An off-centre donor in a flat parabolic dot and a perpendicular magnetic field

The confinement has ω_x = 4 and ω_y = 4, and B = 4 lies along z. In effective atomic units and without spin, H = ½(p + A)² + 8(x − 0.5)² + 8y² − 1/r, with A = (−2y, 2x). Enclose E, the lowest level, in the 2D continuum.

Bounds, including intermediate ones, are rounded outwards (lower ones down, upper ones up). Gaps and percentages come from the printed numbers.

Expanded, H = H₀ − 1/r with H₀ = ½p² + 10r² − 8x + 2L_z + 2. Its normal modes have Ω⁴ − 48Ω² + 256 = 0, or Ω = 2.472 and 6.472. So its spectrum starts at E₀ ≈ 4.472.

By the diamagnetic inequality, 0.35(p + A)² − 1/r ≥ −2/0.7. The rest of H is at least 2.271, so E ≥ −0.587. Giving 0.26p² to the attraction puts its level n = 1/2 at −2/0.52. Then H₀ − 0.26p² has Ω⁴ − 27.2Ω² + 31.36 = 0, or Ω = 1.098 and 5.098; and a classical minimum of −26/35, so it's at least 2.355. Together, E ≥ −1.492. From above, the trial function e^(−λr) with n, m = 1/2, 0 has ⟨H⟩ = 0.5λ² − 2λ + 2 + 15/λ², and λ = 3.1 gives E ≤ 2.166.

To prove E ≥ ε, show that H − ε has no negative eigenvalue. For a share t of the kinetic energy, write H − ε = [t(p² + λ²)/2 − 1/r] + W. The bracket is diagonal in the Sturmians, which are Coulomb functions with the common exponent λ and ⟨1/r⟩ = 1. Its entries are tλn − 1, with n = radial nodes + |m| + ½, so only the first few are negative. If W ≥ 0, then W ≥ WP(PWP)⁻¹PW for any projector P (Aronszajn), and with P on a few Sturmians that leaves a finite matrix. For one function φ, with w = ⟨s, Wφ⟩ on each Sturmian s, the determinant changes sign, so that one negative eigenvalue is lifted, if ⟨φ, Wφ⟩ + Σw²/(tλn − 1) < 0. Sturmians left out of a table have w = 0.

Take t = 0.33, λ = 4 and ε = 0.73. Then H₀ − 0.165p² has Ω⁴ − 34.8Ω² + 88.36 = 0, or Ω = 1.6606 and 5.6606; and a classical minimum of −66/235, so it's at least 3.3797. That is at least ε + tλ²/2 = 3.37, so W ≥ 0. For the single Sturmian φ with n, m = 1/2, 0, which L_z annihilates,
  Wφ = [1.34/r − 6.73 + 10r² − 8x]φ.
The table has each operator's element between s and φ at λ = 1. By scaling, w is their sum with the weights −6.73/4 = −1.6825, 10/4³ = 0.15625 and −8/4² = −0.5, plus 1.34 for s = φ.
s (n, m) | overlap | r² | x | w | tλn − 1 | w²/(tλn − 1)
1/2, 0 | 1/2 | 3/4 | 0 | 0.6159 | −0.34 | −1.116
3/2, 0 | −1/2 | −9/4 | 0 | 0.4897 | 0.98 | 0.2447
3/2, 1 | 0 | 0 | 3√2/8 | −0.2652 | 0.98 | 0.07177
3/2, −1 | 0 | 0 | 3√2/8 | −0.2652 | 0.98 | 0.07177
5/2, 0 | 0 | 9/4 | 0 | 0.3516 | 2.3 | 0.05375
5/2, 1 | 0 | 0 | −√6/8 | 0.1531 | 2.3 | 0.01019
5/2, −1 | 0 | 0 | −√6/8 | 0.1531 | 2.3 | 0.01019
7/2, 0 | 0 | −3/4 | 0 | −0.1172 | 3.62 | 0.0038
The last column and ⟨φ, Wφ⟩ = 0.6159 add up to −0.034 < 0. That lifts the bracket's only negative entry, so E ≥ 0.73.

A mixture φ = Σ c·s does better, at t = 0.3, λ = 4 and ε = 0.96. Then H₀ − 0.15p² has Ω⁴ − 36Ω² + 100 = 0, or Ω = 1.74166 and 5.74166; and a classical minimum of −0.24, so it's at least 3.5016. That covers ε + tλ²/2 = 3.36. With ⟨X⟩ for ⟨s, Xφ⟩ at λ = 4,
  w = ⟨s, Wφ⟩ = 2.8·n·c − 6.96⟨1⟩ + 10⟨r²⟩ − 8⟨x⟩ + 2⟨L_z⟩.
s (n, m) | c | ⟨1⟩ | ⟨r²⟩ | ⟨x⟩ | ⟨L_z⟩ | w | tλn − 1 | w²/(tλn − 1)
1/2, 0 | 20 | 2.8750 | 0.30469 | 0.099437 | 0 | 10.241 | −0.4 | −262.20
3/2, 0 | −3 | −3.3750 | −0.91406 | −0.29831 | 0 | 4.1359 | 0.8 | 21.382
3/2, 1 | 1 | 0.37500 | 0.11719 | 0.86179 | 0.37500 | −3.3824 | 0.8 | 14.301
3/2, −1 | 2 | 0.75000 | 0.23438 | 0.86179 | −0.75000 | −2.8705 | 0.8 | 10.300
5/2, 0 | −1 | 0.12500 | 0.79688 | 0.29831 | 0 | −2.2877 | 2 | 2.6168
5/2, 1 | 0 | −0.21651 | −0.20297 | −0.49755 | −0.21651 | 3.0246 | 2 | 4.5741
5/2, −1 | 0 | −0.43301 | −0.40595 | −0.49755 | 0.43301 | 3.8007 | 2 | 7.2227
5/2, 2 | 0 | 0 | 0 | 0.13532 | 0 | −1.0826 | 2 | 0.586
5/2, −2 | 0 | 0 | 0 | 0.27063 | 0 | −2.1650 | 2 | 2.3436
7/2, 0 | 0 | 0.37500 | 0.046875 | −0.099437 | 0 | −1.3458 | 3.2 | 0.566
7/2, 1 | 0 | 0 | 0.14352 | −0.13532 | 0 | 2.5178 | 3.2 | 1.9810
7/2, −1 | 0 | 0 | 0.28705 | −0.13532 | 0 | 3.9531 | 3.2 | 4.8834
7/2, 2 | 0 | 0 | 0 | −0.060515 | 0 | 0.48412 | 3.2 | 0.0732
7/2, −2 | 0 | 0 | 0 | −0.12103 | 0 | 0.96824 | 3.2 | 0.293
9/2, 0 | 0 | 0 | −0.35156 | 0 | 0 | −3.5156 | 4.4 | 2.8090
9/2, 1 | 0 | 0 | −0.037058 | 0.10482 | 0 | −1.2091 | 4.4 | 0.332
9/2, −1 | 0 | 0 | −0.074116 | 0.10482 | 0 | −1.5797 | 4.4 | 0.567
11/2, 0 | 0 | 0 | 0.11719 | 0 | 0 | 1.1719 | 5.6 | 0.245
Here Σ cw = 185.6 and the last column sums to −187.1. Their total is negative, so E ≥ 0.96.

Now P takes all Sturmians with n ≤ N. The upper bound is Rayleigh–Ritz's in the same shells, with its own λ, and both are checked in interval arithmetic.
N | functions | λ | t | lower | upper | gap/binding | seconds, given λ
1/2 | 1 | 4 | 0.33 | 0.73 | 2.2 | 0.44 | 0.01
3/2 | 4 | 5 | 0.223 | 0.99 | 1.41 | 0.13 | 0.02
5/2 | 9 | 6 | 0.161 | 1.082 | 1.200 | 0.035 | 0.02
9/2 | 25 | 6 | 0.1594 | 1.1312 | 1.1406 | 0.0028 | 0.03
13/2 | 49 | 6 | 0.1592 | 1.13562 | 1.13637 | 2.2e-4 | 0.04
19/2 | 100 | 8 | 0.0957 | 1.1360119 | 1.1360194 | 2.2e-6 | 0.07
27/2 | 196 | 8 | 0.095 | 1.13601501 | 1.13601515 | 4.2e-8 | 0.07
With E₀ ≈ 4.472135955, the binding energy obeys 3.33612080 ≤ E₀ − E ≤ 3.33612095, and relative gaps use its lower end. The earlier lower bounds fall short of the best upper one by 52% (diamagnetic inequality), 79% (shared kinetic energy), 12% (one-function projection) and 5.3% (mixture).

Perturbation theory from −2 adds 5.75 at first order, and −3975/256 (|m| = 0) and −5.25 (|m| = 1) at second order. Its total, −17.0, is below the best lower bound by 544% of the binding energy.

Keeping only the lowest angular momenta, at N = 13/2 and the same λ, with t searched afresh:
max abs(m) | its weight in ψ at N = 27/2 (uncertified) | lower | upper
0 | 0.8679 | 0.90 | 1.87
1 | 0.1197 | 1.118 | 1.216
2 | 0.0112 | 1.1344 | 1.1460
3 | 0.0011 | 1.13540 | 1.1374
4 | 9.2e-5 | 1.13547 | 1.13646

The best Ritz function's moments (uncertified), with the first trial's in brackets, are ⟨1/r⟩ ≈ 4.73 (6.20), ⟨x²⟩ ≈ 0.134 (0.0780), ⟨y²⟩ ≈ 0.0740 (0.0780), ⟨x⟩ ≈ 0.206 (0) and ⟨L_z⟩ ≈ −0.0907 (0).

Varying the offset, which leaves E₀ the same:
offset | binding at least | at most
0.05 | 4.5964 | 4.5965
0.3 | 4.1314 | 4.1315
0.5 | 3.3361 | 3.3362
0.65 | 2.5849 | 2.5851

The lowest level of H + gx is concave in g, and its slope is the mean ⟨x⟩. So the chords between lower bounds at ±g and E ≤ 1.13601515 enclose that mean.
g | lower at g | lower at −g | mean ≥ | ≤
2 | 1.47573700 | 0.63341725 | 0.169 | 0.252
0.2 | 1.17636796 | 1.09406280 | 0.2017 | 0.2098
0.02 | 1.14012133 | 1.13189271 | 0.20530 | 0.20613